3 + 5 unequal charges on the sphere S³ with the Coulomb repulsion 1/r

8 classical particles lie on the unit sphere in ℝ⁴: 3 of kind A with charge q = 1 and 5 of kind B with charge q = 3. A pair at chord distance r has the energy qq′ times 1/r. Enclose the lowest total energy E₀.

Bounds are rounded outwards (lower ones down, upper ones up). Unless stated otherwise, gaps come from the printed bounds.

With t = x·y = 1 − r²/2, two unit charges have f(t) = 1/(2 − 2t)^(1/2). The zonal polynomials of S³ are P₁ = t, P₂ = (4t² − 1)/3, P₃ = 2t³ − t, P₄ = (16t⁴ − 12t² + 1)/5, … By the addition theorem, Σ_ij z_i z_j P_k(t_ij) ≥ 0 for any weights z.

First take z = q. Then any h = Σ c_k P_k ≤ f with c₁, c₂, … ≥ 0 gives E₀ ≥ [324c₀ − 48h(1)]/2, as Σq = 18 and Σq² = 48. That is the Delsarte–Yudin problem for M = 27/4 ≈ 6.75 equal particles. If their low multipoles vanished, a particle's partners would have Σ t^j = M⟨t^j⟩ − 1, with the uniform average ⟨t^j⟩, that is −1, 0.6875, −1, … The best h of degree m touches f at the nodes t of their Gauss or Radau rule, with weights w, and proves 24 Σ w f. The table uses the unrounded t and w.
m | t (w) | f(t) | lower bound
1 | −4/23 (5.75) | 0.6526 | 90.06
2 | −1 (0.67), −0.066 (5.08) | 0.5000, 0.6849 | 91.567

A single h touches f at the same t for all pairs, whatever their charges. Instead give pairs of the kinds a and b their own h_ab = c_ab + Σ G_k[a, b] P_k ≤ f. If the matrices G_k are positive semidefinite, each multipole term T_k = ½ Σ_ij q_i q_j G_k[a_i, a_j] P_k(t_ij) is nonnegative, and E is a constant plus Σ_pairs qq′(f − h_ab) + Σ T_k. A certificate of degree 2, checked in interval arithmetic, is
h_AA = 0.7524 + 0.447 P₁ + 0.194 P₂
h_AB = 0.7486 + 0.377 P₁ + 0.128 P₂
h_BB = 0.7328 + 0.318 P₁ + 0.085 P₂
The G_k pass an exact positivity test, with determinants 1.7×10⁻⁵, 0.00011. The constant is qq′c_ab for each pair, less ½q² Σ_k G_k[a, a] for each particle:
E₀ ≥ 3 × 0.7524 + 45 × 0.7486 + 90 × 0.7328 − 1.5 × 0.641 − 22.5 × 0.403 = 91.8672.

Semidefinite programs give the best certificates. The middle columns are the dual optimum's nearest shell with at least 0.05 partners, as t (partners), and are uncertified.
degree | A around A | A around B | B around B | lower bound | seconds
1 | 0.037 (2) | −0.086 (3) | −0.224 (4) | 90.21 | 0.07
2 | 0.299 (2) | 0.092 (2.4) | −0.17 (3.79) | 91.876 | 0.1
3 | 0.359 (1.49) | 0.094 (2.47) | −0.167 (3.75) | 91.919 | 0.1
6 | 0.313 (1.42) | 0.103 (2.48) | −0.17 (3.74) | 91.921 | 0.3
12 | 0.313 (1.42) | 0.103 (2.48) | −0.17 (3.74) | 91.921 | 0.6

The best of 800 numerical descents has its nearest pairs in these ranges (up to four in a row).
pairs | t (partners) | energy of all such pairs
A around A | 0.15 (2) | 2.294
A around B | 0.2 (1.2), 0.02 (1.2), −0.97 (0.6) | 31.623
B around B | −0.14 to −0.17 (3.6), −0.82 (0.4) | 58.122
So 91.921 ≤ E₀ ≤ 92.039. Relative to the correlation energy (the 25.10 saved over random positions), the gap is 1.9% with a single h of degree 2, and with matrices 7.3% at degree 1, 0.65% at 2, 0.48% at 3, 0.47% at 6 and 0.47% at 12.

From unrounded values, the last gap comes from f − h on BB pairs (33%), f − h on AB pairs (30%), T₄ (17%), T₂ (14%) and other terms, each no larger (6% in all). In the degree-12 certificate, the top eigenvectors of G₁, G₂, …, times the charges, weight a B 2.49, 1.75, 0.57, −0.54 times as much as an A, against the charge ratio 3.